Band bottom of a hexagonal array of quantum dots with plane group p6

A particle in the infinite continuum has H = −∇²/(4π²) + V. The cell is spanned by two unit vectors 120° apart. With centres in fractional coordinates, V = −2 in discs of radius 0.1 centred at (2/15, 1/3), (0.2, 13/15), (1/3, 0.2), (2/3, 0.8), (0.8, 2/15) and (13/15, 2/3); and V = 0 elsewhere. Bound its least energy E₀.

Bounds are rounded outwards (lower ones down, upper ones up), and each term in a sum's upper bound is rounded up. Percentage widths come from the printed numbers.

The discs fill f = 6×π×0.1²/(√3/2) ≈ 0.217656 of the cell. So ⟨V⟩ ≈ −0.435312, its variance is σ² ≈ 0.6811, and −2 ≤ E₀ ≤ −0.4353. Wave vectors are listed in the reciprocal basis, so exp(2πi G·r) is periodic for integers G = (h, j), and |G|² = (4/3)[h² + hj + j²]. The ground state is periodic, and every wave but the constant has kinetic energy t = |G|² ≥ 4/3. Temple's bound fails, since 4/3 − 2 doesn't exceed ⟨V⟩. Capping all those t at 4/3 lowers H to 4/3 + V minus 4/3 times the projector on the constant. So E is a lower bound if 4/3 + V − E is positive, with harmonic mean at least 4/3. At E = −1.165 that mean is 1/(0.217656/(4/3 − 0.835) + 0.782344/(4/3 + 1.165)) ≈ 1.33349.

The Fourier coefficients are V(G) = V f F S, where F = 2J₁(x)/x at x = 2π|G| × radius, and S is the mean of exp(−2πi G·r) over the centres. Let w sum |V(G)|² over a set of equivalent G, so that by Parseval the w total σ². Off the constant, H ≥ t − 2, so by the Schur complement any E below −2/3 with Σ w/(t − 2 − E) ≤ ⟨V⟩ − E is a lower bound. Try E = −0.7722, with F and w calculated from unrounded values:

G | count | t | x | F | S | w | w/(t − 1.2278) ≤
(1, 0) | 6 | 4/3 | 0.73 | 0.936 | 0.159 | 0.025284 | 0.23959
(1, 1) | 6 | 4 | 1.26 | 0.815 | −0.348 | 0.09128 | 0.03293
(2, 0) | 6 | 16/3 | 1.45 | 0.759 | −0.471 | 0.1454 | 0.03542
(1, 2) | 6 | 28/3 | 1.92 | 0.605 | 0.373 | 0.05779 | 0.00713
(2, 1) | 6 | 28/3 | 1.92 | 0.605 | −0.081 | 0.00276 | 0.00035
(3, 0) | 6 | 12 | 2.18 | 0.514 | −0.206 | 0.01274 | 0.00119
(2, 2) | 6 | 16 | 2.51 | 0.393 | 0.832 | 0.1215 | 0.00823
(1, 3) | 6 | 52/3 | 2.62 | 0.357 | 0.631 | 0.05747 | 0.00357
(3, 1) | 6 | 52/3 | 2.62 | 0.357 | −0.258 | 0.00961 | 0.00060

The remaining 0.1573, or 23% of σ², has t ≥ 64/3 and adds at most 0.00783. The total, 0.33684, is under ⟨V⟩ − E ≥ 0.33688, so E₀ ≥ −0.7722, which beats −1.165.

In real space, cut out a disc of radius 0.145 around each dot, with a free (Neumann) wall, which can only lower the energy. These don't overlap, and H ≥ 0 between them. At E = −0.9929 the radial solution J₀(qr) has q ≈ 6.3055, no node, and u′/u ≈ −2.0938 at r = 0.1. The outer solution, with decay rate 6.26084 and no slope at the wall, has the lower value −2.0943 there. Joined, they make a positive u with Hu ≥ Eu, so E₀ ≥ −0.9929, which is no better than −0.7722.

Now keep all waves below t = Λ, and write [g] for a function's matrix in them. Schur's bound subtracts ([V²] − [V]²)/(Λ − 2 − E) from [V]. Capping the kinetic energy at Λ replaces [V] by [1/(Λ + V − E)]⁻¹ − Λ + E, since a positive g is at least [1/g]⁻¹. Either way, E is a lower bound if t plus that matrix has no eigenvalue below E.

waves | Λ | Ritz (upper) | Schur | capped | width/(⟨V⟩ − E₀) | time
1 | 4/3 | −0.43 | −1.39 | −1.17 | 758% | 4 ms
7 | 4 | −0.45 | −0.72 | −0.68 | 236% | 4 ms
19 | 28/3 | −0.505 | −0.575 | −0.567 | 63% | 5 ms
73 | 28 | −0.5315 | −0.5383 | −0.5381 | 6.8% | 9 ms
199 | 76 | −0.5325 | −0.5342 | −0.5342 | 1.7% | 50 ms
595 | 676/3 | −0.53296 | −0.53329 | −0.53329 | 0.34% | 0.6 s

So −0.53329 ≤ E₀ ≤ −0.53296. The table's percentages take ⟨V⟩ − E₀ as 0.097648. From 73 waves on, the width falls about as Λ^−1.4. The Ritz state has kinetic energy 0.10, and 32% of its weight in the discs, which fill 22%.

Second-order perturbation theory has Σw/t ≈ 0.01896 + 0.02282 + 0.02726 + 0.00619 + 0.00030 + 0.00106 + 0.00759 + 0.00332 + 0.00055, plus at most 0.00738. Its energy, in [−0.5308, −0.5233], is provably too high.

At other strengths:

V scaled by | ⟨V⟩ | capped, one wave | E₀ from 199 waves
−1 | 0.4353 | 0.1843 | [0.35402, 0.35498]
0.25 | −0.1088 | −0.1479 | [−0.11465, −0.11455]
1 | −0.4353 | −1.1650 | [−0.5342, −0.5325]
4 | −1.7412 | −6.9985 | [−3.432, −3.396]